Density-matrix bounds for protonated hydrogen cyanide (HCNH⁺) as the C–H1 bond stretches, (8e, 8o)

The model geometry is linear, with these bond lengths in Å: C–N 1.14; C–H1 1.10; N–H2 1.02. From there C–H1 is set to r = 0.9, 1.1, 1.3, 1.6, 1.9, 2.2 and 2.8 Å, the pieces moving rigidly. At each point H is the Coulomb Hamiltonian of 8 electrons in the 8 natural orbitals of a ¹A₁ CASSCF/cc-pVDZ solution, with 3 inner orbitals (3 a₁) kept full. This finite model is defined by its integrals in double precision, and its lower bounds say nothing about the continuum.

Orbitals at 1.1 Å (C2v labels; main atomic weights):
1 (a₁): σ(C–N); N 2p 38%, C 2s 25%, N 2s 18%
2 (a₁): σ(C–H1); C 2p 39%, H1 1s 34%
3 (b₁), 4 (b₂): π(C–N); N 2p 61%, C 2p 38%
5 (b₁), 6 (b₂): π*(C–N); C 2p 59%, N 2p 38%
7 (a₁): σ*(C–N, C–H1); C 2s 47%, H1 1s 32%
8 (a₁): σ*(C–N, C–H1); C 2p 41%, H1 1s 28%

E(r) is H's lowest singlet eigenvalue, in millihartree (mEh) from −93.164 hartree. The correlation energy will mean its depth below the restricted Hartree–Fock solution of H that is reached from Φ, the closed-shell determinant of these orbitals with most weight in that state. How do the lower bounds hold up along this path, and do MP2 or coupled cluster fall below them?

Energy bounds are rounded outwards (lower ones down, upper ones up), and MP2, CCSD and CCSD(T) energies towards E. The bounds' gaps, and the percentages that follow, come from the printed numbers.

⟨H⟩ is linear in the one- and two-electron density matrices (the moments), so its minimum under conditions that every state obeys is a lower bound, here certified in interval arithmetic. The minimizing moments are called the optimum. With annihilators a, occupations n = a†a and their total N, ⟨B†B⟩ ≥ 0 for any linear combination B of monomials aa (D), a†a† (Q) or a†a (G). For aaa (T1) or a†aa (T2), the three-electron terms cancel in ⟨B†B + BB†⟩ ≥ 0. The moments are spin-invariant, and obey the sum rules ⟨X(N − 8)⟩ = ⟨XS_z⟩ = 0 for X = 1 or a†a.

Full CI gives the trial state Ψ (¹A₁), which is numerically exact, so the gaps below are the lower bounds' own slack.
r | natural occupations | weight of Φ | correlation energy | E ≤
0.9 Å | 1.99 1.98 1.94 1.94 0.06 0.06 0.02 0.01 | 0.93 | 140 | −106.326
1.1 Å | 1.98 1.98 1.94 1.94 0.06 0.06 0.02 0.01 | 0.92 | 144 | −144.707
1.3 Å | 1.98 1.97 1.94 1.94 0.06 0.06 0.03 0.02 | 0.92 | 149 | −126.338
1.6 Å | 1.98 1.94 1.94 1.93 0.07 0.06 0.06 0.02 | 0.90 | 158 | −73.892
1.9 Å | 1.98 1.94 1.94 1.88 0.12 0.06 0.06 0.02 | 0.88 | 168 | −24.226
2.2 Å | 1.98 1.94 1.94 1.81 0.19 0.06 0.06 0.02 | 0.84 | 179 | 14.227
2.8 Å | 1.98 1.93 1.93 1.55 0.45 0.07 0.07 0.02 | 0.71 | 210 | 57.473

Lower bounds, with each gap as a share of the correlation energy:
r | DQ | DQG | DQG+T1 | DQG+T1+T2
0.9 Å | −728 (444%) | −120.27 (10%) | −111.85 (3.9%) | −107.242 (0.65%)
1.1 Å | −808 (461%) | −159.87 (11%) | −150.29 (3.9%) | −145.639 (0.65%)
1.3 Å | −844 (482%) | −142.84 (11%) | −132.14 (3.9%) | −127.310 (0.65%)
1.6 Å | −856 (495%) | −92.38 (12%) | −80.33 (4.1%) | −74.955 (0.67%)
1.9 Å | −851 (492%) | −44.6 (12%) | −31.29 (4.2%) | −25.400 (0.70%)
2.2 Å | −869 (493%) | −7.6 (12%) | 6.58 (4.3%) | 12.925 (0.73%)
2.8 Å | −924 (467%) | 33.4 (11%) | 48.79 (4.1%) | 55.861 (0.77%)
mean seconds | 0.08 | 0.1 | 0.3 | 1.7

Next is the DQG optimum, uncertified. An eigenvalue is the least value of a condition's mean square over B with coefficients of norm 1 (– if above −10⁻⁵).
r | DQG gap | largest difference from Ψ's occupations | T1 eigenvalue | T2 eigenvalue | gap closed by T1
0.9 Å | 13.944 | 0.0076 | −0.0056 | −0.0079 | 60%
1.1 Å | 15.163 | 0.0083 | −0.0071 | −0.0099 | 63%
1.3 Å | 16.502 | 0.0096 | −0.0089 | −0.012 | 65%
1.6 Å | 18.488 | 0.012 | −0.011 | −0.015 | 65%
1.9 Å | 20.374 | 0.015 | −0.013 | −0.017 | 65%
2.2 Å | 21.827 | 0.019 | −0.014 | −0.019 | 65%
2.8 Å | 24.073 | 0.031 | −0.018 | −0.024 | 64%

At 1.1 Å, Ψ has the leading weights |22220000⟩ 0.924, |22111100⟩ 0.018, |22022000⟩ 0.014 (digits are occupations of that point's natural orbitals, in order). The DQG optimum violates T1, for example on orbitals 2 [σ(C–H1)] and 7, 8 [σ*(C–N, C–H1)]. Take B₁ = a₈↓a₈↑a₂↑ and B₂ = a₇↓a₇↑a₂↑ (braces are anticommutators).
rounded mean of | Ψ | DQG
{B₁†, B₁} = n₂↑n₈↑n₈↓ + (1−n₂↑)(1−n₈↑)(1−n₈↓) = 1 − n₂↑ − n₈↑ − n₈↓ + n₂↑n₈↑ + n₂↑n₈↓ + n₈↑n₈↓ | 0.0054 | 0.0038
{B₂†, B₂} = n₂↑n₇↑n₇↓ + (1−n₂↑)(1−n₇↑)(1−n₇↓) | 0.0041 | 0.0006
{B₁†, B₂} = [n₂↑ + (1−n₂↑)]a†₈↑a†₈↓a₇↓a₇↑ = a†₈↑a†₈↓a₇↓a₇↑ | 0.0027 | 0.0037
In the last column the cross term's size exceeds the Cauchy–Schwarz limit √(0.0038×0.0006) = 0.0015. For B = B₁ − B₂, ⟨B†B + BB†⟩ = 0.0038 + 0.0006 − 2×0.0037 = −0.0030, against 0.0041 in Ψ. Alone, this 2×2 block gives E ≥ −159.74, closing 0.9% of the gap.

That optimum also violates T2, for example on orbitals 2 [σ(C–H1)], 3 [π(C–N)] and 7, 8 [σ*(C–N, C–H1)]. Take B₁ = a†₃↓a₇↑a₂↑ and B₂ = a†₃↓a₈↑a₂↑.
rounded mean of | Ψ | DQG
{B₁†, B₁} = n₂↑(1−n₃↓)n₇↑ + (1−n₂↑)n₃↓(1−n₇↑) = n₃↓ − n₂↑n₃↓ + n₂↑n₇↑ − n₃↓n₇↑ | 0.0061 | 0.0035
{B₂†, B₂} = n₂↑(1−n₃↓)n₈↑ + (1−n₂↑)n₃↓(1−n₈↑) | 0.0068 | 0.0028
{B₁†, B₂} = [n₂↑(1−n₃↓) − (1−n₂↑)n₃↓]a†₇↑a₈↑ = (n₂↑ − n₃↓)a†₇↑a₈↑ | 0.0045 | 0.0045
In the last column the cross term's size exceeds the Cauchy–Schwarz limit √(0.0035×0.0028) = 0.0031. For B = B₁ − B₂, ⟨B†B + BB†⟩ = 0.0035 + 0.0028 − 2×0.0045 = −0.0027, against 0.0039 in Ψ. Alone, this 2×2 block gives E ≥ −159.84, closing 0.2% of the gap.

At 2.8 Å, where the DQG gap is largest in mEh, Ψ has the leading weights |22220000⟩ 0.715, |22202000⟩ 0.200, |21120110⟩ 0.014. The DQG optimum violates T1, for example on orbitals 2 [π(C–N)], 4 [σ(C–H1)], 5 [σ*(C–H1)] and 6 [π*(C–N)]. Take B₁ = a₅↓a₅↑a₂↑ and B₂ = a₆↓a₅↑a₄↑.
rounded mean of | Ψ | DQG
{B₁†, B₁} = n₂↑n₅↑n₅↓ + (1−n₂↑)(1−n₅↑)(1−n₅↓) = 1 − n₂↑ − n₅↑ − n₅↓ + n₂↑n₅↑ + n₂↑n₅↓ + n₅↑n₅↓ | 0.231 | 0.222
{B₂†, B₂} = n₄↑n₅↑n₆↓ + (1−n₄↑)(1−n₅↑)(1−n₆↓) | 0.010 | 0.001
{B₁†, B₂} = [n₅↑ + (1−n₅↑)]a†₂↑a†₅↓a₆↓a₄↑ = a†₂↑a†₅↓a₆↓a₄↑ | 0.031 | 0.042
In the last column the cross term's size exceeds the Cauchy–Schwarz limit √(0.222×0.001) = 0.015. For B = B₁ − 4B₂, ⟨B†B + BB†⟩ = 0.222 + 16×0.001 − 8×0.042 = −0.098, against 0.143 in Ψ. Alone, this 2×2 block gives E ≥ 33.7, closing 1.2% of the gap.

That optimum also violates T2, for example on orbitals 3 [π(C–N)] and 6, 7 [π*(C–N)]. Take B₁ = a†₆↓a₇↑a₃↓ and B₂ = a†₆↑a₇↑a₃↑.
rounded mean of | Ψ | DQG
{B₁†, B₁} = n₃↓(1−n₆↓)n₇↑ + (1−n₃↓)n₆↓(1−n₇↑) = n₆↓ − n₃↓n₆↓ + n₃↓n₇↑ − n₆↓n₇↑ | 0.010 | 0.001
{B₂†, B₂} = n₃↑(1−n₆↑)n₇↑ + (1−n₃↑)n₆↑(1−n₇↑) | 0.006 | 0.000
{B₁†, B₂} = −[n₇↑ + (1−n₇↑)]a†₃↓a†₆↑a₆↓a₃↑ = −a†₃↓a†₆↑a₆↓a₃↑ | −0.003 | −0.006
In the last column B₂ has a mean square of about zero, which by Cauchy–Schwarz leaves no room for such a cross term. For B = B₁ + B₂, ⟨B†B + BB†⟩ = 0.001 + 0.000 − 2×0.006 = −0.011, against 0.010 in Ψ. Alone, this 2×2 block gives E ≥ 33.6, closing 0.8% of the gap.

MP2, CCSD (iterated from the CISD amplitudes) and CCSD(T) are floating-point values for the same H, on the restricted Hartree–Fock solution that Φ relaxes to. A value below a lower bound is marked with the first rung that shows it. Unmarked values lie above E.
r | HOMO–LUMO gap (hartree) | MP2 | CCSD | CCSD(T)
0.9 Å | 0.87 | −95.9 | −104.2 | −105.07
1.1 Å | 0.87 | −132.6 | −142.6 | −143.47
1.3 Å | 0.88 | −111.9 | −124.1 | −125.12
1.6 Å | 0.74 | −55.1 | −71.3 | −72.71
1.9 Å | 0.60 | −0.3 | −21.1 | −23.19
2.2 Å | 0.50 | 44.4 | 18.1 | 14.78
2.8 Å | 0.32 | 108.0 | 63.6 | 51.2 < DQG+T1+T2
CCSD(T) is below this H's exact energy at 2.8 Å, by at least 55.861 − 51.2 = 4.661 mEh (2.2% of the correlation energy).

One point's lower bound and another's upper bound enclose E(2.8 Å) − E(1.1 Å), which the trial energies put at 202.18.
conditions | at least | at most | width over that
DQG | 33.4 − (−144.707) = 178.107 | 57.473 − (−159.87) = 217.343 | 19%
DQG+T1 | 48.79 − (−144.707) = 193.497 | 57.473 − (−150.29) = 207.763 | 7.1%
DQG+T1+T2 | 55.861 − (−144.707) = 200.568 | 57.473 − (−145.639) = 203.112 | 1.3%
DQG proves that 1.1 Å is the lowest of these points in this orbital space, whereas DQ cannot rule out 0.9 Å, 1.3 Å, 1.6 Å, 1.9 Å, 2.2 Å or 2.8 Å.